Two qubits with XX coupling, and one mode with longitudinal coupling

With Pauli matrices X, Y, Z and an untruncated oscillator a, in units of a's quantum,
H = 0.25(Z₁ + Z₂) + 0.25X₁X₂ + a†a + 0.5(Z₁ + Z₂)(a + a†).
Bound the ground energy E from below, by sums of squares and by constraints on the ground state's moments.

Bounds are rounded outwards (lower ones down, upper ones up). Gaps and percentages come from the printed numbers, unless stated otherwise.

H is real and commutes with Z₁Z₂ and the relabelling (2 → 1, 1 → 2). A Ritz state with up to 12 quanta gives E ≤ −1.5153239, which is S ≈ 0.956 below the uncoupled level at −0.559. Dropping the square A†A with A = 0.5(Z₁ + Z₂) + a leaves −0.5 + 0.25(Z₁ + Z₂) + 0.25X₁X₂ − 0.5Z₁Z₂, so E ≥ −1.5591, a gap of 0.046 S.

Any other squares A†A may be dropped too, if what remains acts on the qubits alone. Letting A combine a, a† and qubit operators of the same symmetry gives −1.5206, closing 88% of that gap. Further terms in A, the best pair first, with the runners-up in brackets:
X₁X₂a and X₁X₂a†: −1.5191, 91% closed (in their place, the pair with Y₁Y₂a would reach about −1.5191 and that with (Z₁a + Z₂a) −1.5206).

Allowing every A that is linear in the oscillator is the same as minimizing ⟨H⟩ over moments of degree 2 with all ⟨A†A⟩ ≥ 0, and gives −1.51543. An eigenstate also has ⟨[H, O]⟩ = 0, which that optimum violates. Of the most violated cases, these four gain most, with shares from unrounded bounds:
[H, X₁X₂a] = 0.5i(X₁Y₂ + Y₁X₂) − X₁X₂a + 0.5i(X₁Y₂a + Y₁X₂a) + i(X₁Y₂a² + X₁Y₂a†a + Y₁X₂a² + Y₁X₂a†a) has the mean 0.017. Imposed alone, it closes 26% of what is left.
[H, Y₁Y₂a] = −0.5i(X₁Y₂ + Y₁X₂) − 0.5i(X₁Y₂a + Y₁X₂a) − Y₁Y₂a − i(X₁Y₂a² + X₁Y₂a†a + Y₁X₂a² + Y₁X₂a†a) has the mean −0.017. Imposed alone, it closes 26% of what is left.
[H, iX₁Y₂a] = 0.5(X₁X₂ − Y₁Y₂) − 0.5Z₂a + 0.5(X₁X₂a − Y₁Y₂a) − iX₁Y₂a + X₁X₂a² + X₁X₂a†a − Y₁Y₂a² − Y₁Y₂a†a has the mean −0.017. Imposed alone, it closes 7.5% of what is left.
[H, Z₁a²] = −a − Z₁Z₂a − 2Z₁a² − 0.5iY₁X₂a² has the mean −0.0045. Imposed alone, it closes 2.4% of what is left.
A ground state has ⟨O†[H, O]⟩ ≥ 0 as well, since O cannot lower its energy. One case limits the fourth moment:
O = a²: ⟨Z₁a†²a + Z₂a†²a + 2a†²a²⟩ ≤ 0.

In the table O runs over the products whose commutator fits the degree, and ⟨Oᵢ†[H, Oⱼ]⟩ is a positive matrix.
constraints | moments | lower bound | gap/S | time
degree 2: squares | 21 | −1.51543 | 1.1e-4 | 10 ms
and [H, O] | 21 | −1.515362 | 4.0e-5 | 9 ms
and O†[H, O] | 21 | −1.515362 | 4.0e-5 | 30 ms
degree 4: squares alone | 50 | −1.51543 | 1.1e-4 | 30 ms
and O†[H, O] for O = a² | 50 | −1.515348 | 2.5e-5 | 30 ms
and [H, O] | 50 | −1.515336 | 1.3e-5 | 40 ms
and O†[H, O] | 50 | −1.5153264* | 2.6e-6 | 90 ms
*Proved, but the solver was too inaccurate to tell whether these constraints give more.
Squares of degree 4 alone gain nothing, as their quartic terms cannot cancel. The solver's residuals are bounded with the ground state's ‖aᵏψ‖ ≤ 1, which follows from taking those powers for O. Maximizing ⟨H⟩ under the last row's constraints gives E ≤ −1.5153217 with no trial state.

With ⟨H⟩ held below the Ritz bound, the sixth row encloses these moments of the equal mixture of ground states:
moment | first row's optimum (uncertified) | proved
⟨Z₁⟩ | −0.989 | [−0.9900, −0.9898]
⟨X₁X₂⟩ | −0.123 | [−0.1225, −0.1223]
⟨Z₁a⟩ | −0.986 | [−0.9860, −0.9858]
⟨a²⟩ | 0.986 | [0.9858, 0.9860]
⟨a†a⟩ | 0.981 | [0.9819, 0.9822]